Ten s and d bosons between the U(5) and SU(3) limits: the lowest L = 0 level

In the interacting boson model of a nucleus, ten bosons occupy one s and five d states. With n_d the number of d bosons, d̃_m = (−1)^m d_(−m) and T_k = [d† × d̃] coupled to rank k,
H = 80 n_d − Q·Q, Q = d†s + s†d̃ − (√7/2) T₂,
in units of the quadrupole strength. Bound E, the lowest energy with angular momentum L = 0.

After allowing for any numerical error, bounds are rounded outwards (lower ones down, upper ones up), and gaps come from the printed numbers. In the pair matrices, diagonal elements are rounded down, and the others away from zero.

Q is a generator of SU(3), and Q·Q = C/2 − 3L(L + 1)/8, with the Casimir C = λ² + μ² + λμ + 3λ + 3μ. So at L = 0, H = f − 0.5 C, with f = 80 n_d, and E is at least the sum of the parts' minima. Here f ≥ 0. With C ≤ 20·23 (at λ = 20, μ = 0), E ≥ 0 − 230 ≥ −230.00.

H is also a sum over 45 pairs, once one-body terms are shared among 9 partners. On the pair states (s², d²) of spin 0, (sd, d²) of spin 2 and d² of spin 4, the pair Hamiltonian, rounded so that its lowest eigenvalues can only fall, is [−1.1112, −4.4722; −4.4722, 13.6666], [6.0277, 3.7417; 3.7417, 17.9166] and 16.1666, with lowest eigenvalues ≥ −2.3593, 4.9481 and 16.1666. So E ≥ 45·(−2.3593) ≥ −106.17. Fixing ⟨L·L⟩ = 0 gives −75.20. That optimum is no state, since its unrounded moments give ⟨|d†s − s†d̃|²⟩ ≈ −0.049 and ⟨T₃·T₃⟩ ≈ −1.3.

Squares of one-body operators can't be negative, so they can be subtracted from H first, as can any multiple of L·L, which vanishes in this sector. The best choice, rounded, is O₁†·O₁ + 1.6985 L·L, with O₁ = −0.327 d†s + 2.29 s†d̃ + 0.55 (√7/2) T₂. The pair matrices become [−1.23, −1.1233; −1.1233, 29.4422], [−1.1565, 1.7219; 1.7219, 24.7868] and −1.2715, with lowest eigenvalues ≥ −1.2711, −1.2703 and −1.2715. So E ≥ 45·(−1.2715) ≥ −57.22. Unrounded, the bound is −57.20. Reoptimized, it falls to −65.66 without the squares of rank 2, while any other one kind can be left out to these digits.

The lowest L = 0 states of the three symmetry limits, and diagonalization (203 states), give upper bounds. The relaxations' moments are uncertified.
source | bound on E | ⟨n_d⟩ | ⟨n_d²⟩ | ⟨Q·Q⟩
U(5) vibrator | ≤ −49.99 | 0 | 0 | 50.00
O(6) γ-soft rotor | ≤ 167.23 | 4.09 | 19.64 | 160.05
SU(3) rotor | ≤ 275.27 | 6.32 | 42.35 | 230.00
diagonalization | ≤ −57.13 | 0.12 | 0.25 | 66.37
with squares (40 ms) | ≥ −57.20 | 0.12 | 0.25 | 66.70
pairs and L·L (20 ms) | ≥ −75.20 | 0.32 | 3.25 | 101.19
So −57.20 ≤ E ≤ −57.13, with the lower bound from the unrounded squares, which aren't printed. Relative to the quadrupole energy 66.37, the gaps are 260% for the separate Casimirs, 27% for pairs with ⟨L·L⟩ fixed and 0.11% with squares.

Two lower bounds and the upper bound, for even L up to 8:
L | Casimirs | with squares | E ≤
0 | −230.00 | −57.20 | −57.13
2 | −147.75 | −46.85 | 3.82
4 | −62.50 | −22.40 | 67.51
6 | 25.75 | 16.14 | 134.90
8 | 117.00 | 69.62 | 206.43
E(2) − E(0) lies between 10.28 and 61.02, and the ratio [E(4) − E(0)]/[E(2) − E(0)] between 0.56 and 12.13.